Spectral gap of a quantum graph with nine vertices and 15 wires

The wires are AD, BC, BE, BH, CE, CF, DE, DH, EG, FH, FI of length 1; AB, AG, CD, DG of length 2. The Hamiltonian is −d²/dx², with ψ continuous and outgoing slopes that add up to zero at each vertex, so λ₁ = 0. Bound the gap λ₂. How far does it fall when a wire is cut at its midpoint?

Bounds are rounded outwards (lower ones down, upper ones up). Percentages and ratios come from the printed bounds.

Cutting FI disconnects the graph, so rearrangement compares it only with an interval of the same length 19 (Nicaise): λ₂ ≥ π²/361 ≥ 0.0273.

From above, take ψ linear on each wire, with A = −5, B = 1, C = 3, D = −2, E = −1, F = 8, G = −5, H = 3, I = 11.

wire | ℓ | ∫ψ′² | ∫ψ | ∫ψ²
AB | 2 | 18 | −4 | 14
AD | 1 | 9 | −7/2 | 13
AG | 2 | 0 | −10 | 50
BC | 1 | 4 | 2 | 13/3
BE | 1 | 4 | 0 | 1/3
BH | 1 | 4 | 2 | 13/3
CD | 2 | 25/2 | 1 | 14/3
CE | 1 | 16 | 1 | 7/3
CF | 1 | 25 | 11/2 | 97/3
DE | 1 | 1 | −3/2 | 7/3
DG | 2 | 9/2 | −7 | 26
DH | 1 | 25 | 1/2 | 7/3
EG | 1 | 16 | −3 | 31/3
FH | 1 | 25 | 11/2 | 97/3
FI | 1 | 9 | 19/2 | 91
all | 19 | 173 | −2 | 869/3

With its mean removed, λ₂ ≤ 173/(869/3 − (−2)²/19) = 9861/16499 ≤ 0.5977.

On all such functions, ∫ψ′² − 0.57∫ψ² has the diagonal (1.05, 2.55, 2.55, 2.67, 3.24, 2.43, 1.05, 2.43, 0.81) and the off-diagonals −1.095 for ℓ = 1 and −0.69 for ℓ = 2. Of its pivots 1.05, 2.10, 1.98, 0.707, −6.68, 2.59, 3.22, 1.94, 0.057, one is negative, so these functions' gap exceeds 0.57. The rest of a general ψ vanishes at the vertices, adds its energy without a cross term, and costs at least π²/4. By Cauchy–Schwarz, 1/λ₂ ≤ 1/0.57 + 4/π², so λ₂ ≥ 0.4630. Dividing the wires into equal elements, the same two arguments give:

length | nodes | lower | upper | width/upper | time
1 | 13 | 0.535 | 0.567 | 5.6% | 1 ms
1/2 | 32 | 0.5402 | 0.5478 | 1.4% | 2 ms
1/4 | 70 | 0.5412 | 0.5432 | 0.37% | 4 ms
1/8 | 146 | 0.54150 | 0.54198 | 0.089% | 10 ms

On a wire of length ℓ, a solution of energy k² is fixed by its end values, which allows an exact count. The number of levels below k² is Σ⌊kℓ/π⌋ plus the number of negative Gaussian pivots of the vertex matrix with diagonal Σ cot kℓ and off-diagonals −1/sin kℓ.

Here every kℓ is below π, so only the pivots count.

k | pivots, A to I | count
0.73592 | 1.30, 2.64, 2.57, 0.242, −53.2, 3.32, 3.87, 2.40, 5.1×10⁻⁵ | 1
0.73593 | 1.30, 2.64, 2.57, 0.242, −53.3, 3.32, 3.87, 2.40, −1.0×10⁻⁵ | 2

The count alone gives 0.541578 ≤ λ₂ ≤ 0.541593, and its lower bound is 20 times the first one.

A cut only removes a constraint, so it cannot raise λ₂. The same count is repeated for each wire that lies on a loop.

cut | trial ψ at its vertices | new λ₂ ≥ | new λ₂ ≤ | change of midpoint
AB | −5, 1 | 0.40251 | 0.40252 | −26%
CD | 3, −2 | 0.46806 | 0.46808 | −14%
CF | 3, 8 | 0.32564 | 0.32565 | −40%
DH | −2, 3 | 0.38136 | 0.38137 | −30%
FH | 8, 3 | 0.35229 | 0.35230 | −35%
CE | 3, −1 | 0.44113 | 0.44114 | −19%
EG | −1, −5 | 0.35777 | 0.35778 | −34%
AD | −5, −2 | 0.39942 | 0.39943 | −26%
DG | −2, −5 | 0.46686 | 0.46687 | −14%
BC | 1, 3 | 0.50540 | 0.50541 | −6.7%
BE | 1, −1 | 0.50470 | 0.50471 | −6.8%
BH | 1, 3 | 0.48740 | 0.48741 | −10%
DE | −2, −1 | 0.53782 | 0.53783 | −0.69%
AG | −5, −5 | 0.51721 | 0.51722 | −4.5%

Among these, the largest fall is 40%, for CF.